Rydberg blockade on an 8×4 array, at detuning Δ = 3

32 atoms sit on a square grid of spacing 1:
  1  2  3  4
  5  6  7  8
  9 10 11 12
 13 14 15 16
 17 18 19 20
 21 22 23 24
 25 26 27 28
 29 30 31 32
A radius of 1.6 blockades 94 pairs. No such pair may be doubly excited. In units of half the Rabi frequency, H = −Σ σˣᵢ − Δk on the allowed configurations, where k counts excited atoms and Δ = 3. Bound the lowest energy E₀.

Bounds, including those on Hψ/ψ, ⟨k⟩ and the cliques' levels, are rounded outwards (lower ones down, upper ones up). Widths come from the printed bounds.

Keeping the blockade only inside the cliques {1,2,5,6}, {3,4,7,8}, {9,10,13,14}, {11,12,15,16}, {17,18,21,22}, {19,20,23,24}, {25,26,29,30}, {27,28,31,32} enlarges the space, which can only lower the energy. Each clique is then a superatom whose drive grows as √size, with lowest level −(3 + √(9 + 4×4))/2 = −4, so E₀ ≥ −8×4 = −32.

Off-diagonal elements are ≤ 0, so E₀ ≥ min Hψ/ψ for any ψ > 0 (Barta). The N(k) configurations with k excitations leave at most F(k) atoms free to be excited. Take ψ = 1ᵏ. Then Hψ/ψ (last column) is lowest for an excited set that leaves the most free:
k | N | such a set | its free atoms | F | −k − 3k − F ≥
0 | 1 | {} | {1…32} | 32 | −32
1 | 32 | {1} | {3,4,7…32} | 28 | −32
2 | 402 | {1,3} | {9…32} | 24 | −32
3 | 2564 | {1,3,9} | {11,12,15…32} | 20 | −32
4 | 9009 | {1,3,9,11} | {17…32} | 16 | −32
5 | 17,696 | {1,3,9,11,17} | {19,20,23…32} | 12 | −32
6 | 18,738 | {1,3,9,11,17,19} | {25…32} | 8 | −32
7 | 9636 | {1,3,9,11,17,19,25} | {27,28,31,32} | 4 | −32
8 | 1847 | {1,3,9,11,17,19,25,27} | {} | 0 | −32
So this ψ gives E₀ ≥ −32.00. From above, ψ = 1.7ᵏ weights the rows by N×2.89ᵏ, mostly k = 4 (1.6%), k = 5 (8.8%), k = 6 (27.0%), k = 7 (40.2%) and k = 8 (22.3%). The unrounded weights give ⟨k⟩ ≥ 6.722, so E₀ ≤ −(3 + 2/1.7)⟨k⟩ ≤ −28.07.

Now let ψ be any function of k. Barta gives E₀ ≥ −32 if every ratio r(k) = ψ(k+1)/ψ(k) has F(k)r(k) ≤ 32 − 3k − k/r(k−1). Rounding each down:
  r(0) = 32/32 → 1
  r(1) = (32 − 3 − 1/1)/28 → 1
  r(2) = (32 − 6 − 2/1)/24 → 1
  r(3) = (32 − 9 − 3/1)/20 → 1
  r(4) = (32 − 12 − 4/1)/16 → 1
  r(5) = (32 − 15 − 5/1)/12 → 1
  r(6) = (32 − 18 − 6/1)/8 → 1
  r(7) = (32 − 21 − 7/1)/4 → 1
and finally 32 − 24 − 8/1 ≈ 0 ≥ 0. This is a tridiagonal eigenproblem with squared off-diagonals (k+1)F(k) = 32, 56, 72, 80, 80, 72, 56, 32. Rayleigh's upper bound replaces F(k) by its mean (k+1)N(k+1)/N(k), giving 32, 2²×402/32 ≈ 50.3, 3²×2564/402 ≈ 57.4, 4²×9009/2564 ≈ 56.2, 5²×17696/9009 ≈ 49.1, 6²×18738/17696 ≈ 38.1, 7²×9636/18738 ≈ 25.2, 8²×1847/9636 ≈ 12.3.

Barta's and Rayleigh's bounds, each optimized separately, with parameters counted after symmetry and widths relative to the 5.3832 that driving provably gains below −24:
  ψ(k), from the two tridiagonal eigenvalues (8 parameters): [−32.0000, −28.1413], 72%
  a factor per excited atom (8 parameters, 0.2 s): [−32.0000, −29.1089], 54%
  × a function of k (15 parameters, 0.3 s): [−31.7919, −29.1153], 50%
  × a factor per free atom (22 parameters, 1 s): [−30.1519, −29.3411], 15%
  × pair factors at distance 2 in the blockade graph (50 parameters, 6 s): [−29.9470, −29.3502], 11%
  eigenvector (all 59,925 configurations, 0.6 s): [−29.3833, −29.3832]

Eigenvectors also give E₀ ≥ −27.7285 at Δ = 2.75 and −31.0735 at 3.25. By concavity in Δ, the ground state's ⟨k⟩ lies between 4(29.3832 − 27.7285) = 6.6188 and 4(31.0735 − 29.3832) = 6.7612.